He₂³⁺ at a bond length of 6, lowest δu state: from a local energy fitted at a few configurations to a proof

An electron moves around two fixed nuclei on the z axis: A, of charge 2, at z = −3, and B, of charge 2, at z = 3. Its distances are a from A and b from B. E is the lowest level with angular momentum 2 about the z axis that is odd in z. In atomic units, without the constant Coulomb energy between A and B,
  H = −∇²/2 + V, with V = −2/a − 2/b.
A large variational calculation gives E ≈ −0.456314 (computed), and the continuum for this symmetry starts at 0. The task is to prove a lower bound without a basis set.

The configurations are |a − b| ≤ 6 ≤ a + b. Let c = (a² + b² − 36)/(2ab), the cosine of the angle between the directions to A and B. Also z = (a² − b²)/12. The lowest state is unique and has no nodes beyond those that its symmetry forces, so it is χ times a function of a and b that is symmetric in a and b, where χ = (x + iy)²z. As ∇²χ = 0, ∇²(χf) = χΔf, where Δf = ∇²f + 2∇χ·∇f/χ. Then
  |∇a|² = 1, |∇b|² = 1, ∇a·∇b = c, Δa = 6/(az) + 8/a, Δb = 8/b − 6/(bz).

The local energy of φ = χ exp(−S) is
  W = Hφ/φ = V + ΔS/2 − |∇S|²/2.
For any state ψ of this form, integration by parts gives ⟨ψ|H − W|ψ⟩ = ∫|∇ψ − ψ∇φ/φ|²/2 ≥ 0, so E ≥ inf W (Barta's inequality). Here S must be finite inside the region. It may have cusps, but no kink across a surface, which would add a delta function to W. It is easy to choose the coefficients that maximize the lowest W on a sample of configurations, but that proves nothing, since the optimum tends to push W down wherever it is not sampled. So minimize W numerically to find a counterexample, a simple configuration where W is lower, add it to the sample, and optimize again. The coefficients are rounded one at a time, optimizing the rest again. Rounding can lower W a little. The final bound is a round number just below inf W, and its gap to E comes from the printed numbers. Where W can diverge, the constraint is that its leading coefficient is not negative. Limits are for ε → 0⁺.

Take S = α(a + b) + β(ln(5 + a) + ln(5 + b)) + γ ln(30 + a + b) + δ(a − b)⁶, for which
  ∂S/∂a = α + 6δ(a − b)⁵ + γ/(30 + a + b) + β/(5 + a),
  ∂S/∂b = α − 6δ(a − b)⁵ + γ/(30 + a + b) + β/(5 + b),
  ΔS = 6α/(az) + 36δ(a − b)⁵/(az) − 6α/(bz) + 36δ(a − b)⁵/(bz) + 8α/a + 48δ(a − b)⁵/a + 8α/b − 48δ(a − b)⁵/b + 60δ(a − b)⁴ − 60δc(a − b)⁴ + 6γ/(az(30 + a + b)) − 6γ/(bz(30 + a + b)) + 8γ/(a(30 + a + b)) + 8γ/(b(30 + a + b)) − 2γ/(30 + a + b)² − 2γc/(30 + a + b)² + 6β/(az(5 + a)) + 8β/(a(5 + a)) − β/(5 + a)² − 6β/(bz(5 + b)) + 8β/(b(5 + b)) − β/(5 + b)².
The last three terms of S were picked by scanning about 13 simple ones, with constants sized from the variational wave function. That scan already optimized S over all configurations, and proved E ≥ −0.48 with
  S = 0.48(a + b) + 5(ln(5 + a) + ln(5 + b)) − 20 ln(30 + a + b) − 0.000001(a − b)⁶.
Here the coefficients are found again from a sample, and the known optimum's gap to E sets how finely to round, and when to stop.

Begin with a sample of typical configurations, drawn at random from the variational wave function and moved to the nearest points of a coarse grid:
  a = 8, b = 6 (on the side of B): W ≈ −0.5833 + 1.113α + 0.08486β + 0.02444γ + 200δ − (1.291α + 0.1083β + 0.02934γ)² − (0.004037β − 110.9δ)²
  a = 9, b = 5 (on the side of B): W ≈ −0.6222 + 1.187α + 0.09644β + 0.02607γ + 750.9δ − (1.333α + 0.1143β + 0.0303γ)² − (0.006734β − 2896δ)²
  a = 6, b = 2 (on the side of B): W ≈ −1.3333 + 2.2917α + 0.26867β + 0.059499γ + 2816δ − (1.0801α + 0.12625β + 0.028424γ)² − (0.023711β − 5608.7δ)²
  a = 6, b = 4 (on the side of B): W ≈ −0.8333 + 1.517α + 0.1387β + 0.03708γ + 400δ − (1.155α + 0.1166β + 0.02887γ)² − (0.008247β − 156.8δ)²
  a = 7, b = 3 (on the side of B): W ≈ −0.9524 + 1.733α + 0.1762β + 0.04238γ + 1609δ − (1.234α + 0.1286β + 0.03086γ)² − (0.01438β − 4240δ)²

Round 1. The best coefficients for the sample are about δ = 0.000076, γ = −86, β = 5.6 and α = 1.9985, and the lowest W in it is then −0.415. That is above the computed E, so W must be lower somewhere else.
A counterexample is a = 6, b = ε (at B), where
  εW → 3α + 3β/5 + γ/12 − 139968δ − 2.
With these coefficients that is −10, so W → −∞. Add it to the sample.

Round 2. The best coefficients for the sample are about δ = 0.0000034, γ = −38, β = 4.7 and α = 0.945, and the lowest W in it is then −0.452. That is above the computed E, so W must be lower somewhere else.
A counterexample is a = 1/ε + 6, b = 1/ε (far away, on the axis, on the side of B), where
  W → −2α².
With these coefficients that is −1.79. Add it to the sample.

Round 3. The best coefficients for the sample are about δ = 0.0000053, γ = −18, β = 4.7 and α = 0.475, and the lowest W in it is then −0.461.
A counterexample is a = 6.1, b = 0.1 (on the axis, on the side of B), where
  W ≈ −20.328 + 31.137α + 5.9957β + 0.85861γ − 1376700δ − (1.4142α + 0.20235β + 0.039067γ)².
With these coefficients that is −0.955. Add it to the sample.

Round 4. The best coefficients for the sample are about δ = 0.000005, γ = −18, β = 4.73 and α = 0.472, and the lowest W in it is then −0.461.
A counterexample is a = 7, b = 1 (on the axis, on the side of B), where
  W ≈ −2.286 + 3.929α + 0.5809β + 0.102γ − 120000δ − (1.414α + 0.1768β + 0.03722γ)².
With these coefficients that is −0.815. Add it to the sample.

Round 5. The best coefficients for the sample are about δ = 0.0000026, γ = −19.8, β = 5.14 and α = 0.482, and the lowest W in it is then −0.466.
A counterexample is a = 8, b = 2 (on the axis, on the side of B), where
  W ≈ −1.25 + 2.275α + 0.2739β + 0.05563γ − 52490δ − (1.414α + 0.1554β + 0.03536γ)².
With these coefficients that is −0.592. Add it to the sample.

Round 6. The best coefficients for the sample are about δ = −0.0000005, γ = −14, β = 3.8 and α = 0.473, and the lowest W in it is then −0.471.
A counterexample is a = 9, b = 3 (on the axis, on the side of B), where
  W ≈ −0.8889 + 1.667α + 0.1712β + 0.03855γ − 31100δ − (1.414α + 0.1389β + 0.03367γ)².
With these coefficients that is −0.500. Add it to the sample.

Round 7. The best coefficients for the sample are about δ = −0.0000019, γ = −8.6, β = 2.3 and α = 0.485, and the lowest W in it is then −0.472.
A counterexample is a = 9, b = 4 (on the side of B), where
  W ≈ −0.72222 + 1.3675α + 0.12314β + 0.030804γ − 3802.1δ − (1.3591α + 0.12405β + 0.031608γ)² − (0.0077553β − 7328.8δ)².
With these coefficients that is −0.487. Add it to the sample.

Round 8. The best coefficients for the sample are about δ = −0.0000009, γ = −16, β = 4 and α = 0.476, and the lowest W in it is then −0.476.
A counterexample is a = 8.2, b = 3 (on the side of B), where
  W ≈ −0.9106 + 1.69α + 0.1729β + 0.03996γ − 8874δ − (1.348α + 0.1353β + 0.03273γ)² − (0.01051β − 9735δ)².
With these coefficients that is −0.483. Add it to the sample.

Round 9. The best coefficients for the sample are about δ = −0.0000018, γ = −17, β = 4.2 and α = 0.488, and the lowest W in it is then −0.476.
A counterexample is a = 7.9, b = 3.3 (on the side of B), where
  W ≈ −0.85923 + 1.5952α + 0.15637β + 0.037707γ − 1189.2δ − (1.3097α + 0.12966β + 0.031789γ)² − (0.01146β − 6592.8δ)².
With these coefficients that is −0.480. Add it to the sample.

Round 10. The best coefficients for the sample are about δ = −0.0000002, γ = −23, β = 5.5 and α = 0.489, and the lowest W in it is then −0.478.
A counterexample is a = 3, b = 3 (between A and B, in the midplane), where
  W = 2α + 13β/64 + γ/18 − 4/3.
With these coefficients that is −0.516. Add it to the sample.

Round 11. The best coefficients for the sample are about δ = −0.0000019, γ = −19, β = 4.6 and α = 0.488, and the lowest W in it is then −0.479.
No configuration is much lower now. With S = 0.488(a + b) + 4.6(ln(5 + a) + ln(5 + b)) − 19 ln(30 + a + b) − 0.0000019(a − b)⁶, the inequality W ≥ −0.48, with its denominators cleared, was verified rigorously for all configurations by Bernstein subdivision. That proves E ≥ −0.48, which leaves a gap of 0.024 to the computed E. This bound is the same as the one that the scan had already proved. Without rounding, the lowest W in the sample could reach −0.479 (computed). So no coefficients can give more than about that, and the rest of the gap needs more terms.